The spatial extent of triplet SiCO from energy bounds alone

SiCO is linear, in the order Si–C–O along z. It has Si–C = 1.82 Å and C–O = 1.16 Å. Ĥ is the Coulomb Hamiltonian of 8 electrons (20 more are frozen) in 8 orbitals: 2π⁴ 9σ² 3π² of Hartree–Fock (ROHF) in cc-pVDZ, and the lowest 3 of the 4 virtual combinations closest to the STO-3G space. Its rounded integrals define a finite-basis problem, not the continuum one. Energies are in mEh, with totals counted from E(ROHF) = −401.606 Eh. The spin-averaged Fock levels are 2π −636 (70% on O), 9σ −431 (86% on Si), 3π −145 (72% on Si), 4π 237 (53% on C) and 10σ 369 (68% on Si). Percentages are uncertified weights of orbitals on atoms and, below, of vectors in excitations i → a of the ROHF determinant (only the largest are listed).

ψ is the lowest of 604 ³A₂ states (in C₂v), and A is the spatial extent, Σr² over the 8 active electrons, about the centre of nuclear charge (in a₀²). Operators are projected on these states. Enclose ⟨A⟩ in ψ from the concavity of the lowest energy of Ĥ + λA, using a sharp floor under the second level and these trial states, found anew at each λ in fixed orbitals: Ritz vectors in the Hartree–Fock determinant's Krylov spaces. Bounds are rounded outwards. Widths are taken from the printed bounds; other table entries, intermediate steps and diagnostics use unrounded values.

As exceptions, the worked example's bounds on ⟨A⟩, its δ, each λ* and ratios quoted in the text come from the printed numbers. The Ritz bound U is rounded up, and Temple's L down.

Shell by shell, ROHF gives 4×10.271 (2π) + 2×14.694 (9σ) + 2×11.056 (3π) ≈ 92.6. A's spectrum lies between A₋ = 52.3 and A₊ = 107.5. With ψ as a trial state, the lowest ³A₂ level of Ĥ + λ(A − 92.6) obeys E₀(λ) ≤ E₀(0) + λ(⟨A⟩ − 92.6). So ⟨A⟩ is enclosed by a Ritz bound U ≥ E₀(0) and Temple's L = E − σ²/(β − E) ≤ E₀(±λ), where E and σ are a trial state's mean energy and spread. β is the second level (at λ = 0, 91% 3π → 4π) rounded down, and is proved by an untimed Cholesky factorization after lifting the lowest state. λ is in mEh per a₀².

Krylov 6 (6 functions) has U = −70.923. At λ = 2, L = −73.5509 − 12.758²/(134 + 73.5509) ≈ −74.336, so ⟨A⟩ ≥ 92.6 + (−74.336 + 70.923)/2 ≈ 90.8. At λ = −2, L = −69.1493 − 11.042²/(150 + 69.1493) ≈ −69.706, so ⟨A⟩ ≤ 92.6 + (−70.923 + 69.706)/2 ≈ 92.0.
λ | E | σ | β | L | ⟨A⟩
−10 | −70.196 | 10.2 | 175 | −70.617 | ≤ 92.6
−5 | −68.046 | 10.2 | 161 | −68.499 | ≤ 92.2
−2 | −69.149 | 11.0 | 150 | −69.706 | ≤ 92.0
−1 | −69.931 | 11.4 | 147 | −70.533 | ≤ 92.3
−0.5 | −70.400 | 11.6 | 145 | −71.029 | ≤ 92.9
0 | −70.923 | 11.8 | 143 | −71.579 | –
0.5 | −71.499 | 12.1 | 141 | −72.184 | ≥ 90.0
1 | −72.129 | 12.3 | 138 | −72.848 | ≥ 90.6
2 | −73.551 | 12.8 | 134 | −74.336 | ≥ 90.8
5 | −79.136 | 14.3 | 120 | −80.165 | ≥ 90.7
10 | −92.988 | 17.2 | 93 | −94.584 | ≥ 90.2

Summed over excited states, the uncertified curvature −E₀″(0) is χ = 2×1.56²/253 (40% 3π → 4π) + 2×3.07²/555 (27% 3π² → 4π²) + 2×3.87²/562 (67% 9σ → 10σ) + 2×4.56²/722 (53% 2π → 4π) + … ≈ 0.215. If the uncertainty δ = U − L(0) = 0.656 and χ stayed constant, ±λ would give a width of 2δ/λ + χλ, which is least, 1.1, at λ* = √(1.312/0.215) ≈ 2.5. Of the actual 1.2, rounding aside, about 43% comes from the errors of L, 39% from curvature and the rest from the error of U. Upper bounds E cannot replace L: doing so at λ = ±0.1 would claim [91.4906, 91.5119], and miss the true 91.4812.

For each trial space, trying round λ in a range set by λ*, the excitation gap and A's spread, and with the width in units of 1.11, the distance from ROHF's 92.59 to the uncertified true 91.48:
trial | dimension | ms each | δ | λ* | best λ tried | lower | upper | width
ROHF | 1 | <0.1 | 580 | 73 | 10, −20 | A₋ | A₊ | 50
Krylov 2 | 2 | 0.4 | 93 | 29 | ±20 | 78 | 99 | 19
Krylov 4 | 4 | 0.8 | 5.3 | 7.0 | ±5 | 89.5 | 92.9 | 3.1
Krylov 6 | 6 | 1 | 0.66 | 2.5 | ±2 | 90.8 | 92.0 | 1.1
Krylov 8 | 8 | 1 | 0.22 | 1.4 | ±2 | 91.13 | 91.79 | 0.59
Krylov 12 | 12 | 2 | 0.0058 | 0.23 | ±0.2 | 91.43 | 91.54 | 0.099
Krylov 16 | 16 | 3 | 9.2×10⁻⁵ | 0.029 | ±0.02 | 91.474 | 91.488 | 0.013

From Krylov 6 to Krylov 16, δ shrinks 7200-fold and the width 86-fold. The ROHF value, 92.5859, is first excluded by Krylov 6, and Krylov 16 proves that correlation in this space lowers ⟨A⟩ by 1.097 to 1.112 a₀². Of the uncertified shift, −1.11, changes of occupation (chiefly 2π −0.085, 9σ −0.025, 4π +0.095 and 10σ +0.014) supply −0.42. The other −0.69 is off-diagonal, A_pq times the density matrix, with its largest terms from 2π–3π (4×1.82×(−0.0349) ≈ −0.25), 2π–4π (4×3.07×(−0.0166) ≈ −0.20) and 3π–4π (4×2.02×(−0.0144) ≈ −0.12).

Varying Si–C, with new orbitals but λ kept near its best value above, Krylov 16 gives:
Si–C | ROHF value | β − U | δ | λ | lower | upper
1.60 Å | 83.64 | 230 | 0.00015 | ±0.05 | 82.741 | 82.757
1.82 Å | 92.59 | 214 | 9.2×10⁻⁵ | ±0.02 | 91.474 | 91.488
2.10 Å | 104.36 | 214 | 0.00010 | ±0.02 | 103.214 | 103.232
2.50 Å | 121.68 | 268 | 2.2×10⁻⁵ | ±0.01 | 120.5852 | 120.5941

So ⟨A⟩ rises at each step from 1.60 Å to 2.50 Å.